The lowest band of a two-dimensional electron in a reversing magnetic field

H = −∂²/∂x² + (−i∂/∂y − A(x))² acts in the continuum plane. The field B = A′ is −2 for x < 0, 0.5 for 0 < x < 1, 0 for 1 < x < 2 and 1 for x > 2, and A(0) = 0. Enclose E, the bottom of the spectrum.

Bounds are rounded outwards (lower ones down, upper ones up), and the least values of G and the parabolas' minima are rounded down. Gaps come from the printed numbers.

Here A = −2x, ½x, 0.5 and x − 1.5 in turn. For ψ = e^(iky)f(x), the potential for f is (A − k)², with lowest level E(k). The commutator of the two velocities gives H ≥ −B ≥ −1. Dropping the field altogether gives 0.

From above, take f = 21 + 8x − 4x² on −1.5 < x < 3.5, and 0 elsewhere.
x | ∫f² | ∫f′² | ∫Af² | ∫A²f²
−1.5 to 0 | 1359/5 | 312 | 4563/20 | 10287/35
0 to 1 | 8423/15 | 64/3 | 8891/60 | 21191/420
1 to 2 | 8423/15 | 64/3 | 8423/30 | 8423/60
2 to 3.5 | 1359/5 | 312 | 9999/40 | 71541/280
The best k is ⟨A⟩ ≈ 0.5442, with energy 0.4000 + 0.4442 − 0.2962, so E ≤ 0.548.

At k = 0.6, for any continuous F, expanding ∫(f′ + Ff)² ≥ 0 bounds E(k) by the least of G = F′ − F² + (A − 0.6)².
x | F | G | least
below −0.5 | −0.3 + 1.4x | 1.67 + 3.24x + 2.04x² | 0.383
−0.5 to −0.25 | −0.38 + 1.24x | 1.4556 + 3.3424x + 2.4624x² | 0.400
−0.25 to 0 | −0.47 + 0.88x | 1.0191 + 3.2272x + 3.2256x² | 0.413
0 to 0.25 | −0.47 + 0.32x | 0.4591 − 0.2992x + 0.1476x² | 0.393
0.25 to 0.5 | −0.48 + 0.36x | 0.4896 − 0.2544x + 0.1204x² | 0.392
0.5 to 0.75 | −0.5 + 0.4x | 0.51 − 0.2x + 0.09x² | 0.410
0.75 to 1 | −0.5 + 0.4x | 0.51 − 0.2x + 0.09x² | 0.400
1 to 1.25 | −0.5 + 0.4x | 0.16 + 0.4x − 0.16x² | 0.400
1.25 to 1.5 | −0.5 + 0.4x | 0.16 + 0.4x − 0.16x² | 0.400
1.5 to 1.75 | −0.56 + 0.44x | 0.1364 + 0.4928x − 0.1936x² | 0.405
1.75 to 2 | −0.63 + 0.48x | 0.0931 + 0.6048x − 0.2304x² | 0.381
2 to 2.25 | −0.87 + 0.6x | 4.2531 − 3.156x + 0.64x² | 0.392
2.25 to 2.5 | −0.96 + 0.64x | 4.1284 − 2.9712x + 0.5904x² | 0.390
2.5 to 2.75 | −0.96 + 0.64x | 4.1284 − 2.9712x + 0.5904x² | 0.390
2.75 to 3 | −0.85 + 0.6x | 4.2875 − 3.18x + 0.64x² | 0.382
above 3 | −1.75 + 0.9x | 2.2475 − 1.05x + 0.19x² | 0.807
So E(0.6) ≥ 0.381, against an uncertified estimate of 0.450.

Outside −4 ≤ k ≤ 4.5, |A − k| ≥ 4 for 0 ≤ x ≤ 2. Any zero of A − k then has 2.5 magnetic lengths of uniform field on each side. Cut out with Neumann ends, that oscillator starts above 0.98|B|, and the potential is higher everywhere else, so E(k) ≥ 0.98. In between, E(k) − k² is a minimum of functions linear in k, so it's concave and lies above its chords. Fine step potentials bound E(k) at each node:
k | E(k) ≥ | parabola below E back to the last node (rounded) | its minimum
−4 | 19.656 | – | –
0 | 0.707 | k² − 0.7373k + 0.7070 | 0.707 at 0
0.5 | 0.451 | k² − 1.0120k + 0.7070 | 0.451 at 0.5
0.6 | 0.449 | k² − 1.1200k + 0.7610 | 0.447 at 0.56
1 | 0.576 | k² − 1.2825k + 0.8585 | 0.447 at 0.64
1.7 | 0.924 | k² − 2.2029k + 1.7789 | 0.565 at 1.10
2.7 | 0.998 | k² − 4.3260k + 5.3882 | 0.709 at 2.16
3.6 | 0.999 | k² − 6.2989k + 10.7150 | 0.795 at 3.15
4.5 | 0.999 | k² − 8.1000k + 17.1990 | 0.796 at 4.05
The weakest stretch, 0.6 to 1, gives E ≥ 0.447.

Finite elements at k = 0.563 give E ≤ 0.448666. Adding nodes where the bound is weakest, with each E(k) bounded to five places:
nodes | weakest k | lower | gap/max abs(B) | seconds
2 | 1.35 | −9.0 | 4.7 | 0.8
4 | 1.73 | 0.04 | 0.20 | 1
7 | 0.57 | 0.387 | 0.031 | 2
11 | 0.57 | 0.448584 | 4.1e-5 | 3
12 | 0.56 | 0.448605 | 3.1e-5 | 4
With 12 nodes, the parabolas stay above the unrounded upper bound outside [0.5, 0.57], so any minimizing k lies there.

At k = 0.563, ⟨x⟩ ≈ 1.20, ⟨(A − k)²⟩ ≈ 0.151 and E″ ≈ 1.5, and the regions hold 0.1058, 0.3109, 0.3770 and 0.2063 of the state (uncertified). The band dips at least 0.551 below the bulk Landau level 1.